Exactly solvable pieces for the spin-5/2 Heisenberg model on a modulated simple cubic lattice, J = (1/4, 1/2, 1, 1)

Spins 5/2 sit on an infinite simple cubic lattice with a periodic pattern of couplings. Its 3D cell has four sites (A1 to A4), and A2(0,−1,0) is A2 shifted by (0,−1,0) cells. Each cell's twelve bonds form four symmetry classes:
class 1, J₁ = 1/4: A1–A2(0,−1,0), A3–A4 (making dimers)
class 2, J₂ = 1/2: A1–A3(1,0,1), A1–A4, A2–A3, A2–A4(0,1,1) (making chains)
class 3, J₃ = 1: A1–A2(1,0,0), A3–A4(−1,1,0) (making dimers)
class 4, J₄ = 1: A1–A2, A1–A2(1,−1,0), A3–A4(−1,0,0), A3–A4(0,1,0) (making chains)
H = Σ J Sᵢ·Sⱼ counts each bond once, with ħ = 1. Bound the ground-state energy per site, e.

Decimal bounds are rounded outwards (lower ones down, upper ones up). Gaps and percentages come from the printed numbers.

Let cₖ be the mean of ⟨S·S⟩ over class k. The classes have 1/2, 1, 1/2 and 1 bonds per site, so e = (1/8)c₁ + (1/2)c₂ + (1/2)c₃ + c₄. An operator inequality on a small piece, averaged over its symmetry copies, constrains c₁, c₂, c₃ and c₄ in any state. Minimizing e under such constraints gives a lower bound. A piece's sites are numbered as listed, and a sum of spins shares its letter with its quantum number.

Single bonds allow −35/4 ≤ c₁, c₂, c₃, c₄ ≤ 25/4, so e ≥ −595/32, with the optimum c = (−35/4, −35/4, −35/4, −35/4).

Stars.
(a) On the four-arm star {A1, A2, A2(1,0,0), A2(0,−1,0), A2(1,−1,0)}, K = S₂+S₃+S₄+S₅ and T = S₁+K give S₁·K = (1/2)T(T+1) − (1/2)K(K+1) − 35/8, with minimum −55/2 at (K, T) = (10, 15/2) (next −25 at (9, 13/2), then −45/2 at (8, 11/2)). Its bonds 1–4 (class 1), 1–3 (class 3) and 1–2, 1–5 (class 4) give c₁ + c₃ + 2c₄ ≥ −55/2, which the last optimum's −35 violates.
(b) The four-arm star {A1, A2, A4, A2(1,0,0), A2(1,−1,0)} has the levels of (a). Its bonds 1–3 (class 2), 1–4 (class 3) and 1–2, 1–5 (class 4) give c₂ + c₃ + 2c₄ ≥ −55/2, which the last optimum's −35 violates.
(c) On the five-arm star {A1, A2, A4, A2(1,0,0), A2(1,−1,0), A3(1,0,1)}, K = S₂+…+S₆ and T = S₁+K give S₁·K = (1/2)T(T+1) − (1/2)K(K+1) − 35/8, with minimum −135/4 at (K, T) = (25/2, 10) (next −125/4 at (23/2, 9), then −115/4 at (21/2, 8)). Its bonds 1–3, 1–6 (class 2), 1–4 (class 3) and 1–2, 1–5 (class 4) give 2c₂ + c₃ + 2c₄ ≥ −135/4, which the last optimum's −175/4 violates.
By (a), (b) and (c), e = (1/8)(c₁ + c₃ + 2c₄) + (1/4)(c₂ + c₃ + 2c₄) + (1/8)(2c₂ + c₃ + 2c₄) ≥ −55/16 − 55/8 − 135/32 = −465/32, now at c = (−25/4, −25/4, −35/4, −25/4).

Complete multipartite pieces.
(d) On the square {A1, A1(1,0,0), A2(1,0,0), A2(1,−1,0)} (opposite corners first), K = S₁+S₂, L = S₃+S₄ and T = K+L give K·L = (1/2)T(T+1) − (1/2)L(L+1) − (1/2)K(K+1), with minimum −30 at (K, L, T) = (5, 5, 0) (next −29 at (5, 5, 1)). Its bonds 2–4 (class 1), 1–3 (class 3) and 1–4, 2–3 (class 4) give c₁ + c₃ + 2c₄ ≥ −30, which the last optimum's −55/2 satisfies.
They gain nothing, as c = (−25/4, −25/4, −35/4, −25/4) still satisfies all 3 inequalities kept for these pieces. The others are c₁ + 2c₂ + c₄ ≥ −30, from equal weights on the square {A1, A3, A2, A4} (opposite corners first); and 2c₂ + c₃ + c₄ ≥ −30, from equal weights on the square {A1, A3(1,0,0), A4, A2(1,0,0)} (opposite corners first).

Trial states give upper bounds.
Put A2 and A4 down and A1 and A3 up, reversing with each step along the third axis. Then 2 of 2, 4 of 4, 2 of 2 and 4 of 4 bonds are antiparallel, so c = (−25/4, −25/4, −25/4, −25/4) and e ≤ −425/32 = −13.28125.
On each antiparallel bond of class 2, 3 or 4, with i up and j down, now apply exp(−2iθ SˣᵢSʸⱼ), and write s = sin θ, u = cos θ. These gates commute, and a partner of spin S shortens a site's mean spin by u^(2S). Summing 2S over a site's partners gives m = 25. With g = uᵐ⁻¹, a gated bond's ⟨S·S⟩ is multiplied by gᵢgⱼ + s(gᵢ + gⱼ), and any other's by u^(2S) for each partner that its ends don't share:
  c₁ = −(25/4)u⁵⁰
  c₂ = −(25/4)u⁴⁸ − (25/2)su²⁴
  c₃ = −(25/4)u⁴⁸ − (25/2)su²⁴
  c₄ = −(25/4)u⁴⁸ − (25/2)su²⁴
At s = 0.04, c ≈ (−6.00474, −6.50485, −6.50485, −6.50485) and e ≤ −13.7602.

Each row keeps the pieces above it, except in the last column. Gaps run from the exact fractions above to the −13.7602 of the gated state, relative to its magnitude.
pieces added | inequalities kept for these pieces (the strongest for each left side) | e ≥ | gap | e ≥ from these and single bonds
single bonds | 8 | −18.5938 | 35% | −18.5938
stars | 28 | −14.5313 | 5.6% | −14.5313
complete multipartite pieces | 3 | −14.5313 | 5.6% | −16.7188
The last column also rests on:
  for complete multipartite pieces, e = (1/8)c₃ + (1/2)c₄ + (1/8)(c₁ + c₃ + 2c₄) + (1/4)(2c₂ + c₃ + c₄) ≥ −35/32 − 35/8 − 15/4 − 15/2 = −535/32
Of the inequalities kept in all rows together, 25 aren't printed above, as no bound in the table needs them.

So −14.5313 ≤ e ≤ −13.7602. The gated state leaves slack 1.9807 in (a), 1.4806 in (b) and 1.2258 in (c). Multiplied by 1/8, 1/4 and 1/8, that is 32%, 48% and 20% of the gap of 0.7711. With e ≤ −13.7602, single bonds and the lettered inequalities force c₁ ≤ −0.081; −8.418 ≤ c₂ ≤ −0.957; c₃ ≤ 0.585; c₄ ≤ −4.082.

Varying J₁ alone also uses:
  c₁ + 2c₂ + c₃ + 2c₄ ≥ −40, from equal weights on the six-arm star {A1, A2, A4, A2(1,0,0), A2(0,−1,0), A2(1,−1,0), A3(1,0,1)}
The bound is then a broken line:
J₁ | optimal c | e ≥
0 to 1 | (−25/4, −25/4, −35/4, −25/4) | −55/4 − (25/8)J₁
1 to 2 | (−35/4, −25/4, −25/4, −25/4) | −25/2 − (35/8)J₁